The magnetization curve of the spin-½ XXZ two-leg ladder

Each cell n ∈ ℤ has spins aₙ and bₙ of length ½ (ħ = 1), and

H = H₀ − h Sᶻ_total, with H₀ = Σₙ [aˣₙaˣₙ₊₁ + aʸₙaʸₙ₊₁ + bˣₙbˣₙ₊₁ + bʸₙbʸₙ₊₁ + 3 (aᶻₙaᶻₙ₊₁ + bᶻₙbᶻₙ₊₁) + 1.5 (aˣₙbˣₙ + aʸₙbʸₙ) + 4.5 aᶻₙbᶻₙ].

Bound M, the ground state's Sᶻ per cell, for h ≥ 0.

Bounds on energies, M and h are rounded outwards (lower ones down, upper ones up). Widths come from the printed bounds.

Let e(h) be the ground-state energy per cell. At h = 3.6, the translates of

K = aˣ₁aˣ₂ + aʸ₁aʸ₂ + bˣ₁bˣ₂ + bʸ₁bʸ₂ + 3 aᶻ₁aᶻ₂ + 3 bᶻ₁bᶻ₂ + 0.75 (aˣ₁bˣ₁ + aʸ₁bʸ₁) + 0.75 (aˣ₂bˣ₂ + aʸ₂bʸ₂) + 2.25 aᶻ₁bᶻ₁ + 2.25 aᶻ₂bᶻ₂ − 1.8 aᶻ₁ − 1.8 aᶻ₂ − 1.8 bᶻ₁ − 1.8 bᶻ₂

add up to H. The sectors of K begin at 6.225 for total Sᶻ = −2 (1 state), 0.925 for −1 (4), −(13 + 2√37)/8 ≈ −3.146 for 0 (6), −2.675 for 1 (4) and −0.975 for 2 (1). So e(3.6) ≥ −3.146.

Below, L ≤ e comes in the same way from clusters of up to nine spins, with the best added operator that cancels between translates. These are separate certificates, which are not printed, and L(3.6) = −2.7951 improves on the bound from K. A matrix-product state with ⟨H₀⟩ ≤ ε and magnetization m (both rounded safely) gives e ≤ U = ε − hm, rounded up. Reversing all spins shows that M ≥ 0 for h > 0. A ground state at h is a trial state at h′, so (h′ − h)M ≤ U(h) − L(h′), and the best h′ on each side gives the last column. A cluster certificate proves M = 1 for h > 7.001.

h | ε | m | U | L | proved M
0 | −2.7886 | 0 | −2.7886 | −2.7951 | within ±0.0019
0.6 | −2.7886 | 0 | −2.7886 | −2.7951 | 0 to 0.0022
1.2 | −2.7886 | 0 | −2.7886 | −2.7951 | 0 to 0.0028
1.8 | −2.7886 | 0 | −2.7886 | −2.7951 | 0 to 0.0037
2.4 | −2.7886 | 0 | −2.7886 | −2.7951 | 0 to 0.0055
3 | −2.7886 | 0 | −2.7886 | −2.7951 | 0 to 0.011
3.6 | −2.7886 | 0 | −2.7886 | −2.7951 | 0 to 0.061
4.2 | −1.7726 | 0.2433 | −2.7944 | −2.825 | 0 to 0.41
4.8 | −0.9797 | 0.4218 | −3.0043 | −3.036 | 0.29 to 0.53
5.4 | −0.4565 | 0.5246 | −3.2893 | −3.317 | 0.42 to 0.63
6 | 0.1063 | 0.6232 | −3.6329 | −3.662 | 0.52 to 0.73
6.6 | 0.9209 | 0.7521 | −4.0429 | −4.065 | 0.63 to 0.89
7.2 | 2.625 | 1 | −4.575 | −4.575 | 1

The trial energy −2.7886 exceeds L(3.6) by at most 0.0065, so M ≤ 0.0065/(3.6 − h) below 3.6. For 0 < h ≤ 2.7, this keeps M within 0 to 0.0073. The trial state at h = 0 has, averaged over n, ⟨aˣₙaˣₙ₊₁ + aʸₙaʸₙ₊₁⟩ = −0.068, ⟨bˣₙbˣₙ₊₁ + bʸₙbʸₙ₊₁⟩ = −0.068, ⟨aᶻₙaᶻₙ₊₁⟩ = −0.228, ⟨bᶻₙbᶻₙ₊₁⟩ = −0.228, ⟨aˣₙbˣₙ + aʸₙbʸₙ⟩ = −0.132 and ⟨aᶻₙbᶻₙ⟩ = −0.241.

At h = 1.8, the rows 0 and 3.6 give (−2.7951 + 2.7886)/1.8 ≤ M ≤ (−2.7886 + 2.7951)/1.8. That interval depends on the cluster (a run of sites in the order a₁, b₁, a₂, …) as follows.

best of up to three clusters of each length, by the sum of both L | L(0) | L(3.6) | M(1.8) | width, as a part of saturation | time
a₁…b₂ | −3.146 | −3.146 | 0 to 0.20 | 20% | 0.04 s
a₁…a₃ | −2.869 | −2.904 | 0 to 0.065 | 6.5% | 0.06 s
b₁…a₄ | −2.829 | −2.833 | 0 to 0.025 | 2.5% | 0.1 s
a₁…a₄ | −2.806 | −2.806 | 0 to 0.0097 | 0.97% | 0.1 s
a₁…b₄ | −2.806 | −2.806 | 0 to 0.0097 | 0.97% | 0.4 s
first table (up to 9 spins) | −2.7951 | −2.7951 | 0 to 0.0037 | 0.37% | 4 s

The rounded table can't prove an exactly flat plateau, but it limits how wide one can be. A state of magnetization M has ⟨H₀⟩ ≥ L + hM for every row of the first table. To be a ground state it must lie at or below every trial energy, which is possible only between the fields listed here for chosen values of M.

M | ⟨H₀⟩ ≥ | lowest h | highest h
0 | −2.7951 | 0 | (−1.7726 + 2.7951)/0.2433 ≤ 4.21
1/2 | −0.617 | (−0.617 + 0.9797)/(0.5 − 0.4218) ≥ 4.63 | (0.1063 + 0.617)/(0.6232 − 0.5) ≤ 5.88